Casimir bounds for a Heisenberg magnet on a graph of six sites and seven bonds

Site i has spin sᵢ and spin vector Sᵢ (ħ = 1). Enclose the lowest eigenvalue E₀ of
  (a) H = S₁·S₂ + S₁·S₃ + S₂·S₃ + S₃·S₄ + S₃·S₅ + S₄·S₆ + S₅·S₆, with spin 3/2 on sites 1, 2 and 6; 2 on site 3; 1 on sites 4 and 5
  (b) H = S₁·S₂ + S₁·S₃ + S₂·S₃ + S₃·S₄ + S₃·S₅ + S₄·S₆ + S₅·S₆, with spin 5/2 on sites 1 and 2; 1/2 on sites 3, 4, 5 and 6
  (c) H = S₁·S₂ + 2S₁·S₃ + 3S₂·S₃ + 3S₃·S₄ + 3S₃·S₅ + 2S₄·S₆ + 3S₅·S₆, with all spins 1

(a) Giving each term its own lowest eigenvalue, E₀ ≥ −95/4. Larger blocks can do better, and the addition of angular momenta solves some of them.

If the spins of two groups of sites add up to p ≥ q, the scalar product of their spin vectors is at least −q(p + 1). Allowing stars (a site with some of its neighbours), write H as the sum of the left sides in
  (1/2)S₁·(S₂ + S₃) ≥ −(1/2)·(3/2)·(9/2) = −27/8
  (1/2)S₂·(S₁ + S₃) ≥ −27/8
  (1/2)S₃·(S₁ + S₂ + S₄ + S₅) ≥ −(1/2)·2·6 = −6
  (1/2)S₄·(S₃ + S₆) ≥ −(1/2)·1·(9/2) = −9/4
  (1/2)S₅·(S₃ + S₆) ≥ −9/4
  (1/2)S₆·(S₄ + S₅) ≥ −(1/2)·(3/2)·3 = −9/4
The shared terms add up: 1/2 + 1/2 = 1 for S₁·S₂, S₁·S₃, S₂·S₃, S₃·S₄, S₃·S₅, S₄·S₆, S₅·S₆. So E₀ ≥ −39/2 = −19.5.

Over all pairs of a group with total spin S, Σ Sᵢ·Sⱼ = [S(S+1) − Σ sᵢ(sᵢ+1)]/2. Allowing fully connected groups, write H as the sum of the left sides in
  S₄·(S₃ + S₆) ≥ −1·(9/2) = −9/2
  S₅·(S₃ + S₆) ≥ −9/2
  S₁·S₂ + S₁·S₃ + S₂·S₃ ≥ (0 − 2·(15/4) − 6)/2 = −27/4
So E₀ ≥ −63/4 = −15.75. Allowing bipartite blocks (two groups with every bond between them) gains nothing.

For an upper bound, take the state with
  S₃ + S₆ (spin 7/2) and S₁ + S₂ + S₄ + S₅ (spin 5) coupled to spin 3/2 up, with scalar product −21 and ⟨S₁ᶻ⟩ = ⟨S₂ᶻ⟩ = 27/25, ⟨S₃ᶻ⟩ = −6/5, ⟨S₄ᶻ⟩ = ⟨S₅ᶻ⟩ = 18/25, ⟨S₆ᶻ⟩ = −9/10
In a group of sites at its largest spin p, Sᵢ acts as sᵢ/p times the group's spin, and an inner bond gives sᵢsⱼ. The moments follow from a rule: if spins p and q are coupled to total spin S with Sᶻ = S, the first has the mean z component [S(S+1) + p(p+1) − q(q+1)]/(2S + 2). This gives ⟨H⟩ = 9/4 − 18/5 − 18/5 − 12/5 − 12/5 − 9/5 − 9/5 = −13.35.

Hence −15.75 ≤ E₀ ≤ −13.35, a gap of 18% of the trial energy's depth below the spectrum's mean (at 0). Numerically (uncertified) E₀ ≈ −14.7536, so the upper bound has 58% of the slack.

(b) Term by term, E₀ ≥ −61/4.

Allowing stars, write H as the sum of the left sides in
  S₁·S₂ ≥ −(5/2)·(7/2) = −35/4
  S₃·(S₁ + S₂ + S₄ + S₅) ≥ −(1/2)·7 = −7/2
  S₆·(S₄ + S₅) ≥ −(1/2)·2 = −1
So E₀ ≥ −53/4 = −13.25.

Allowing fully connected groups, write H as the sum of the left sides in
  S₃·(S₄ + S₅) ≥ −1
  S₆·(S₄ + S₅) ≥ −1
  S₁·S₂ + S₁·S₃ + S₂·S₃ ≥ (3/4 − 2·(35/4) − 3/4)/2 = −35/4
So E₀ ≥ −43/4 = −10.75.

For an upper bound, take the state with
  S₄ + S₅ (spin 1) and S₃ + S₆ (spin 1) coupled to spin 0, with scalar product −2
  the singlet S₁·S₂ = −35/4
A bond between separate factors of the state gives ⟨Sᵢᶻ⟩⟨Sⱼᶻ⟩. This gives ⟨H⟩ = −35/4 − 1/2 − 1/2 − 1/2 − 1/2 = −43/4 = −10.75. The bounds meet, so E₀ = −43/4 = −10.75.

(c) Term by term, E₀ ≥ −34.

Allowing stars, write H as the sum of the left sides in
  S₁·S₂ ≥ −1·2 = −2
  S₅·S₆ ≥ −2
  S₃·(S₂ + S₄ + S₅) ≥ −1·4 = −4
  2S₃·(S₁ + S₂ + S₄ + S₅) ≥ −2·1·5 = −10
  2S₆·(S₄ + S₅) ≥ −2·1·3 = −6
Here 1 + 2 = 3 for S₅·S₆, S₂·S₃, S₃·S₄, S₃·S₅. So E₀ ≥ −24.

Allowing fully connected groups, write H as the sum of the left sides in
  S₃·S₄ ≥ −2
  S₃·(S₂ + S₄ + S₅) ≥ −4
  S₃·(S₁ + S₂ + S₄ + S₅) ≥ −1·5 = −5
  S₅·(S₃ + S₆) ≥ −1·3 = −3
  2S₆·(S₄ + S₅) ≥ −6
  S₁·S₂ + S₁·S₃ + S₂·S₃ ≥ (0 − 3·2)/2 = −3
Here 1 + 1 + 1 = 3 for S₃·S₄, S₂·S₃, S₃·S₅; 1 + 1 = 2 for S₁·S₃; 1 + 2 = 3 for S₅·S₆. So E₀ ≥ −23. Allowing bipartite blocks gains nothing.

For an upper bound, take the state with
  S₂ + S₄ + S₅ (spin 3) and S₃ + S₆ (spin 2) coupled to spin 1 up, with scalar product −8 and ⟨S₂ᶻ⟩ = ⟨S₄ᶻ⟩ = ⟨S₅ᶻ⟩ = 2/3, ⟨S₃ᶻ⟩ = ⟨S₆ᶻ⟩ = −1/2
  S₁ᶻ = 1
This gives ⟨H⟩ = 2/3 + 2·(−1/2) + 3·(−4/3) + 3·(−4/3) + 3·(−4/3) + 2·(−4/3) + 3·(−4/3) = −19.

Hence −23 ≤ E₀ ≤ −19, a gap of 21% of the trial energy's depth below the spectrum's mean (at 0). Numerically E₀ ≈ −19.8730, so the lower bound has 78% of the slack.